Ising model on the stretched triangular lattice, with J₁, J₂, J₃, J₄, J₅ and h

The infinite stretched triangular lattice consists of the integer points (x, y) with x + y even, with metric R² = x² + 5y². Each site has a spin σ = ±1, and H = Σ J σᵢσⱼ − Σ h σᵢ, counting each pair once, with couplings labelled by symmetry class.

class | R² | example | pairs per site
1 | 4 | (0,0) to (2,0) | 1
2 | 6 | (0,0) to (1,1) | 2
3 | 14 | (0,0) to (3,1) | 2
4 | 16 | (0,0) to (4,0) | 1
5 | 20 | (0,0) to (0,2) | 1

Bound the ground-state energy per site, E₀, for (J₁, J₂, J₃, J₄, J₅, h) = (20, 3, −7, 15, 22, 1), (10, −6, 2, 2, −2, 17), (5, −1, 2, 1, −2, 5), (3, 1, 1, 1, −1, 15), (5, 2, 1, 1, 1, 21) and (−10, −2, 10, 7, 5, 25).

With spatial averages M = ⟨σ⟩ and C = ⟨σᵢσⱼ⟩, the energy per site is E = J₁C₁ + 2J₂C₂ + 2J₃C₃ + J₄C₄ + J₅C₅ − hM. An inequality that holds in every state of a small cluster can be averaged over all the cluster's symmetry images. That makes it a linear constraint on these moments in any configuration, periodic or not. Below, a, b, c, … are the values on a cluster's sites, in order, and brackets give the classes of their pairs. Each step adds a constraint that the last optimum violates, and minimizes E again. The steps were picked from a wider search, with the final certificate known.

For (20, 3, −7, 15, 22, 1), E = −M + 20C₁ + 6C₂ − 14C₃ + 15C₄ + 22C₅. Term by term, E ≥ −78 at the moments (M, C₁, C₂, C₃, C₄, C₅) = (1, −1, −1, 1, −1, −1).
On the pair a (0,0), b (0,2) [in class 5], L₁ = ⟨(1−a)(1−b)⟩ = 1 − 2M + C₅ ≥ 0. It was −2 at the last optimum; now linear programming gives E ≥ −77 at (0, −1, −1, 1, −1, −1).
On the straight row a (−2,0), b (0,0), c (2,0) [ab, bc in class 1; ac in 4], ⟨(a+b+c)²⟩ = 3 + 4C₁ + 2C₄ ≥ 1, as the sum is odd, so L₂ = 1 + 2C₁ + C₄ ≥ 0. It was −2; now E ≥ −57 at (0, 0, −1, 1, −1, −1).
On (0,0), (3,1), (0,2) [ab, bc in 3; ac in 5], (a−b+c)² ≥ 1 gives L₃ = 1 − 2C₃ + C₅ ≥ 0. It was −2; now E ≥ −43 at (0, 0, −1, 0, −1, −1).
On (0,0), (1,1), (0,2) [ab, bc in 2; ac in 5], (a+b+c)² ≥ 1 gives L₄ = 1 + 2C₂ + C₅ ≥ 0. It was −2; now E ≥ −37 at (0, 0, 0, 0, −1, −1).
The certificate is E + 37 = (1/2)L₁ + 10L₂ + 7L₃ + 3L₄ + 5(1 + C₄) + (23/2)(1 + C₅), in which no term is negative. From above, a search of periodic cells suggests σ = −1 only where x + 2y ≡ 0, 1, 2, 3 mod 8 (8-site cell). Per cell 4 of 8, 8 of 16, 8 of 16, 8 of 8 and 8 of 8 pairs are antiparallel, which matches the optimum, so E₀ = −37.
Relative to the ordering energy (a uniformly random configuration’s energy minus this one’s), 37, the gap went 111%, 108%, 54%, 16%, 0, and dropping one constraint reopens it to 2.7% (L₁), 54% (L₂), 38% (L₃) or 16% (L₄). For general couplings the multipliers are h/2 on L₁, J₁/2 on L₂, −J₃ on L₃, J₂ on L₄, (2J₄ − J₁)/2 on (1 + C₄) and (2J₃ + 2J₅ − 2J₂ − h)/2 on (1 + C₅). Varying h alone, the proof holds for 0 ≤ h ≤ 24.

For (10, −6, 2, 2, −2, 17), E = −17M + 10C₁ − 12C₂ + 4C₃ + 2C₄ − 2C₅. With L₁ to L₄, E ≥ −43 at (1, −1, 1, −1, 1, 1).
On (0,0), (2,0) [in class 1], L₅ = ⟨(1−a)(1−b)⟩ = 1 − 2M + C₁ ≥ 0. It was −2; now E ≥ −57/2 at (1/2, 0, 1, −1, −1, 1).
On (0,0), (2,0), (1,1) [ab in 1; ac, bc in 2], (a+b−c)² ≥ 1 gives L₆ = 1 + C₁ − 2C₂ ≥ 0. It was −1; now E ≥ −27 at (1, 1, 1, −1, −1, 1).
On (0,0), (3,1) [in class 3], L₇ = ⟨(1−a)(1−b)⟩ = 1 − 2M + C₃ ≥ 0. It was −2; now E ≥ −19 at (1, 1, 1, 1, −1, 1).
On (0,0), (4,0) [in class 4], L₈ = ⟨(1−a)(1−b)⟩ = 1 − 2M + C₄ ≥ 0. It was −2; now E ≥ −17 at (1/3, −1/3, 1/3, −1/3, −1/3, 1).
The certificate is E + 17 = (1/2)L₂ + 3L₅ + 6L₆ + 4L₇ + (3/2)L₈ + 2(1 − C₅). Take σ = −1 only where x ≡ 0, 1 mod 6 (6-site cell). Per cell 4 of 6, 4 of 12, 8 of 12, 4 of 6 and 0 of 6 pairs are antiparallel, which matches the optimum, so E₀ = −17.
Relative to the ordering energy, 17, the gap went 153%, 68%, 59%, 12%, 0, and dropping one constraint reopens it to 5.9% (L₂), 35% (L₅), 53% (L₆), 35% (L₇) or 12% (L₈). As C₄ = −1/3 + (1/3)L₂ − (2/3)L₅ + (2/3)L₈, any configuration within ε of E₀ has −1/3 − (2/9)ε ≤ C₄ ≤ −1/3 + (2/3)ε.

For (5, −1, 2, 1, −2, 5), E = −5M + 5C₁ − 2C₂ + 4C₃ + C₄ − 2C₅. With L₁ to L₈, E ≥ −10 at (0, −1, 0, −1, 1, 1).
On (−2,0), (0,0), (1,1) [ab in 1; bc in 2; ac in 3], (a+b+c)² ≥ 1 gives L₉ = 1 + C₁ + C₂ + C₃ ≥ 0. It was −1; now E ≥ −26/3 at (0, −1/3, 1/3, −1, −1/3, 1).
The certificate is E + 26/3 = L₂ + (5/3)L₆ + (5/2)L₇ + (4/3)L₉ + (1/6)(1 + C₃) + 2(1 − C₅). Take σ = −1 only where x ≡ 0, 1, 2 mod 6 (6-site cell). Per cell 4 of 6, 4 of 12, 12 of 12, 4 of 6 and 0 of 6 pairs are antiparallel, which matches the optimum, so E₀ = −26/3.
Relative to the ordering energy, 26/3, the gap went 15%, 0, and dropping one constraint reopens it to 8.5% (L₂), 38% (L₆), 19% (L₇) or 15% (L₉). The simpler choice of σ = −1 only where x ≡ 0, 1 mod 5 (5-site cell) has moments (1/5, −3/5, 1/5, −3/5, 1/5, 1), so the certificate's nonzero term is 1 + C₃ = 2/5, and it lies (1/6)·(2/5) = 1/15 above the lower bound.

For (3, 1, 1, 1, −1, 15), E = −15M + 3C₁ + 2C₂ + 2C₃ + C₄ − C₅. With L₁ to L₉, E ≥ −12 at (1, 1, −1, 1, 1, 1).
On (0,0), (1,1) [in class 2], L₁₀ = ⟨(1−a)(1−b)⟩ = 1 − 2M + C₂ ≥ 0. It was −2; now E ≥ −26/3 at (1/3, −1/3, −1/3, −1/3, −1/3, 1).
On the parallelogram a (0,0), b (2,0), c (−1,1), d (1,1) [ab, cd in 1; ac, ad, bd in 2; bc in 3], ⟨(a+b+c+d−1)²⟩ = 5 − 8M + 4C₁ + 6C₂ + 2C₃ ≥ 1, so L₁₁ = 2 − 4M + 2C₁ + 3C₂ + C₃ ≥ 0. It was −4/3; now E ≥ −17/2 at (1/2, 0, 0, 0, 0, 1).
On a (−2,0), b (0,0), c (2,0), d (−1,1), e (1,1) [ab, bc, de in 1; ad, bd, be, ce in 2; ae, cd in 3; ac in 4], ⟨(a+b+c+d+e−2)²⟩ = 9 − 20M + 6C₁ + 8C₂ + 4C₃ + 2C₄ ≥ 1, so L₁₂ = 4 − 10M + 3C₁ + 4C₂ + 2C₃ + C₄ ≥ 0. It was −1; now E ≥ −42/5 at (3/5, 1/5, 1/5, 1/5, 1/5, 1).
The certificate is E + 42/5 = (27/10)L₅ + (9/5)L₇ + (9/10)L₈ + (8/5)L₁₀ + (1/10)L₁₂ + (1 − C₅). Take σ = −1 only where x ≡ 0 mod 5 (5-site cell). Per cell 2 of 5, 4 of 10, 4 of 10, 2 of 5 and 0 of 5 pairs are antiparallel, which matches the optimum, so E₀ = −42/5.
Relative to the ordering energy, 42/5, the gap went 43%, 3.2%, 1.2%, 0, and dropping one constraint reopens it to 16% (L₅), 43% (L₇), 19% (L₈), 19% (L₁₀) or 1.2% (L₁₂). For general couplings the multipliers are (4J₁ − 12J₂ − 12J₃ − 6J₄ + 3h)/10 on L₅, (6J₃ + h − 2J₁ − 4J₂ − 2J₄)/5 on L₇, (8J₄ + h − 2J₁ − 4J₂ − 4J₃)/10 on L₈, (2J₂ + 2h − 4J₁ − 8J₃ − 4J₄)/5 on L₁₀, (2J₁ + 4J₂ + 4J₃ + 2J₄ − h)/10 on L₁₂ and −J₅ on (1 − C₅). Varying h alone, the proof holds for 11 ≤ h ≤ 16. Below 11 the structure is beaten by σ = −1 only where x ≡ 0, 1 mod 6 (6-site cell), with moments (1/3, −1/3, 1/3, −1/3, −1/3, 1). Above 16 it is beaten by σ = +1 everywhere, with moments (1, 1, 1, 1, 1, 1).

For (5, 2, 1, 1, 1, 21), E = −21M + 5C₁ + 4C₂ + 2C₃ + C₄ + C₅. With L₁ to L₁₂, E ≥ −10 at (3/5, 1/5, 1/5, 1/5, 1/5, 1/5).
On a (−2,0), b (0,0), c (2,0), d (−1,1), e (1,1), f (3,1), g (0,2), k (2,2), add these lines, whose means follow the arrows:
  −4(b + c + d + e + f + g + k) → −28M
  bc + de + ef + gk → 4C₁
  bd + be + ce + cf + dg + eg + ek + fk → 8C₂
  bf + cd + dk + fg → 4C₃
  ac + df → 2C₄
  bg + ck → 2C₅
  bk − ag → 0, in a further class 6, with R² = 24
Over 2⁸ states the least sum is −12, so L₁₃ = 6 − 14M + 2C₁ + 4C₂ + 2C₃ + C₄ + C₅ ≥ 0. It was −2/5; now E ≥ −29/3 at (2/3, 1/3, 1/3, 1/3, 1/3, 1/3).
The certificate is E + 29/3 = (1/6)L₁ + (10/3)L₅ + (1/3)L₇ + (1/6)L₈ + (2/3)L₁₀ + (5/6)L₁₃. Take σ = −1 only where 5x − y ≡ 0 mod 12 (6-site cell). Per cell 2 of 6, 4 of 12, 4 of 12, 2 of 6 and 2 of 6 pairs are antiparallel, which matches the optimum, so E₀ = −29/3.
Relative to the ordering energy, 29/3, the gap went 3.4%, 0, and dropping one constraint reopens it to 0.86% (L₁), 21% (L₅), 3.4% (L₇), 3.4% (L₈), 3.4% (L₁₀) or 3.4% (L₁₃). The simpler choice of σ = −1 only at (0,0), with periods (4,0), (2,2) (4-site cell) has moments (1/2, 0, 0, 0, 1, 0), so the certificate's nonzero term is L₈ = 1, and it lies (1/6)·1 = 1/6 above the lower bound.

For (−10, −2, 10, 7, 5, 25), E = −25M − 10C₁ − 4C₂ + 20C₃ + 7C₄ + 5C₅. With L₁ to L₁₃, E ≥ −46 at (0, 1, 1, −1, −1, −1).
On a (0,0), b (1,1), c (3,1), d (0,2) [bc in 1; ab, bd in 2; ac, cd in 3; ad in 5], ⟨(a−b+c+d−1)²⟩ = 5 − 4M − 2C₁ − 4C₂ + 4C₃ + 2C₅ ≥ 1, so L₁₄ = 2 − 2M − C₁ − 2C₂ + 2C₃ + C₅ ≥ 0. It was −4; now E ≥ −35 at (0, 1, −1/2, −1, −1, 0).
On (−4,0), (0,0), (2,0) [bc in 1; ab in 4; ac in a further class 8′, with R² = 36], (a+b−c)² ≥ 1 gives 1 − C₁ + C₄ − C₈′ ≥ 0. On the rhombus a (0,0), b (−3,1), c (3,1), d (0,2) [ab, ac, bd, cd in 3; ad in 5; bc in 8′], ⟨(a+b+c+d−1)²⟩ = 5 − 8M + 8C₃ + 2C₅ + 2C₈′ ≥ 1, so 2 − 4M + 4C₃ + C₅ + C₈′ ≥ 0. Adding these two cancels C₈′ and leaves L₁₅ = 3 − 4M − C₁ + 4C₃ + C₄ + C₅ ≥ 0. It was −3; now E ≥ −24 at (0, 1, 1/2, −1/2, −1, 1).
On a (−2,0), b (0,0), c (2,0), d (−1,1), e (1,1), f (3,1), add:
  −(a + c + d + f) → −4M
  −(ab + bc + de + ef) → −4C₁
  −be → −C₂
  ae + bf + cd → 3C₃
  ac + df → 2C₄
Over 2⁶ states the least sum is −4, so L₁₆ = 4 − 4M − 4C₁ − C₂ + 3C₃ + 2C₄ ≥ 0. It was −4; now E ≥ −79/4 at (5/12, 1/3, 1/6, −1/6, −1/6, −1/6).
On a (−2,0), b (0,0), c (2,0), d (−1,1), e (1,1), f (3,1), g (−2,2), k (0,2), l (2,2), add:
  −(a + b + c + g + k + l) − 2(d + f) → −10M
  −(ab + bc + de + ef + gk + kl) → −6C₁
  −(be + ek) → −2C₂
  ae + bf + cd + dl + eg + fk → 6C₃
  ac + df + gl → 3C₄
  bk → C₅
Over 2⁹ states the least sum is −8, so L₁₇ = 8 − 10M − 6C₁ − 2C₂ + 6C₃ + 3C₄ + C₅ ≥ 0. It was −1/6; now E ≥ −59/3 at (1/3, 1/3, 1/6, −1/6, −1/3, −1/3).
The certificate is E + 59/3 = (1/6)L₁ + L₈ + (7/6)L₁₄ + (19/6)L₁₅ + (2/3)L₁₆ + (1/2)L₁₇. Take σ = −1 only where 3x + 5y ≡ 0, 2, 6, 8 mod 24 (12-site cell). Per cell 4 of 12, 10 of 24, 14 of 24, 8 of 12 and 8 of 12 pairs are antiparallel, which matches the optimum, so E₀ = −59/3.
Relative to the ordering energy, 59/3, the gap went 134%, 78%, 22%, 0.42%, 0, and dropping one constraint reopens it to 0.42% (L₁), 3.4% (L₈), 5.8% (L₁₄), 30% (L₁₅), 1.7% (L₁₆) or 0.42% (L₁₇). As C₁ = 1/3 − (1/3)L₁ + (1/2)L₈ + (1/6)L₁₄ + (1/6)L₁₅ − (1/3)L₁₆, any configuration within ε of E₀ has 1/3 − 2ε ≤ C₁ ≤ 1/3 + (1/2)ε.

The searches whose results were kept took 0.9 s.